Temple's bound for an excited level of LiH₃⁵⁺ as a kite

Nuclei 1,2 (charge 1) are at height z = 0, 0.4 from the z axis, at azimuths 0° and 180°; nucleus 3 (charge 3) is at (0,0,1.2); nucleus 4 (charge 1) is at (0,0,−0.8). They are held fixed. An electron in ℝ³, at distances r₁, …, r₄ from them, has H = −½Δ − 1/r₁ − 1/r₂ − 3/r₃ − 1/r₄ in atomic units. We enclose the lowest level E that transforms like y under C₂v, about the centroid, from a trial function's mean ⟨H⟩ and variance σ².

Bounds are rounded outwards (lower ones down, upper ones up), and gaps come from the printed numbers. Each basis's ⟨H⟩ and Eckart's numerator are rounded up, and ρ and Eckart's denominator down.

The point group C₂v makes the sites within {1,2} equivalent. The distances, which the sums use unrounded, are
site | to 1 | to 2 | to 3 | to 4 | others' charge/distance, summed
1 | 0 | 0.8 | 1.26 | 0.894 | 4.74
3 | 1.26 | 1.26 | 0 | 2 | 2.08
4 | 0.894 | 0.894 | 2 | 0 | 3.74

All trial functions below have E's symmetry. If ρ is at most the next level of that symmetry, then ⟨(H−E)(H−ρ)⟩ ≥ 0, so E ≥ ⟨H⟩ − σ²/(ρ − ⟨H⟩) once ⟨H⟩ < ρ. Birman–Schwinger with N Sturmian shells on each of the 4 sites and a bounded tail certifies these floors under the first three such levels:
N | lowest | second | third | time
2 | −3.30 | −2.59 | −2.12 | 10 ms
4 | −2.98 | −2.03 | −1.55 | 10 ms
6 | −2.96 | −1.99 | −1.52 | 20 ms
8 | −2.95 | −1.98 | −1.52 | 40 ms
12 | −2.95 | −1.98 | −1.51 | 0.3 s
16 | −2.946 | −1.977 | −1.510 | 3.3 s
So take ρ = −1.98.

Now give each site Gaussians with exponents 0.04×2.5ʲ, j = 0–16 for p, 0–7 for d and 2–5 for f, and keep their combinations of that symmetry; the interval integrals take 2.7 s. Temple uses the Ritz vector, and Lehmann's bound is Temple's maximized over the basis, which grows in j or in angular momentum, whichever gives the smaller σ². The split is the percentage of σ² within 0.06 of a site, from 0.06 to 0.6, and beyond 0.6 (uncertified).
basis | size | ⟨H⟩ | σ² ≤ | split | Temple | Lehmann | its gap/(−E)
p, j≤4 | 15 | −2.915 | 0.278 | 1/63/36 | −3.22 | −3.10 | 6.3%
p, j≤6 | 21 | −2.924 | 0.113 | 3/33/64 | −3.05 | −3.03 | 3.6%
pd, j≤6 | 49 | −2.9443 | 0.0273 | 13/74/13 | −2.973 | −2.959 | 0.50%
pd, j≤8 | 59 | −2.94452 | 0.00582 | 23/24/53 | −2.9506 | −2.9502 | 0.19%
pdf, j≤8 | 87 | −2.94484 | 0.00214 | 62/25/13 | −2.9471 | −2.9467 | 0.063%
pdf, j≤11 | 96 | −2.944850 | 0.000386 | 9/19/72 | −2.94526 | −2.94520 | 0.012%
pdf, j≤16 | 111 | −2.944850 | 0.000354 | 1/21/78 | −2.94522 | −2.94517 | 0.011%
In the last row Temple's bound is 0.000354/0.965 ≈ 0.00037 under ⟨H⟩, and beats the Sturmian floor −2.946.

Raising the top exponent from 61 to 954 divides σ² by 5.5 and lifts Temple's bound by 0.0018, while the unrounded ⟨H⟩ moves by 2×10⁻⁶. In the row pd, j≤6, Lehmann's vector cuts Temple's error, measured from −2.944850, 2.0-fold although only 60% of it is the wanted state; 40% is the last row's second Ritz state, at −1.98.

Leaving out some of the 111 functions moves the two unrounded bounds as follows:
left out | ⟨H⟩ rises by | Lehmann falls by
j>8 | 1.7×10⁻⁶ | 0.0015
exponents up to 0.1 | 5.1×10⁻⁶ | 1.3×10⁻⁵
d | 0.0017 | 0.016
f | 0.00032 | 0.0034
those on {1,2} | 0.0034 | 0.014
those on {3} | 0.044 | 0.042
those on {4} | 0.00016 | 0.00081

With ρ = −2.59 from N = 2, Temple's last gap would be 0.0010 in place of 0.00037. Lehmann's method with two levels under ρ = −1.51 gives E ≥ −2.94504. Its floor for the second level of this symmetry, with the second Ritz value, puts that level in [−1.97687, −1.97660], which is [0.96798, 0.96844] above E. By Eckart's inequality, at most (⟨H⟩ − E)/(ρ − E) ≤ 0.00019/0.965 ≤ 0.00020 of the last Ritz vector's squared norm lies outside the true state. Altogether −2.94504 ≤ E ≤ −2.94485.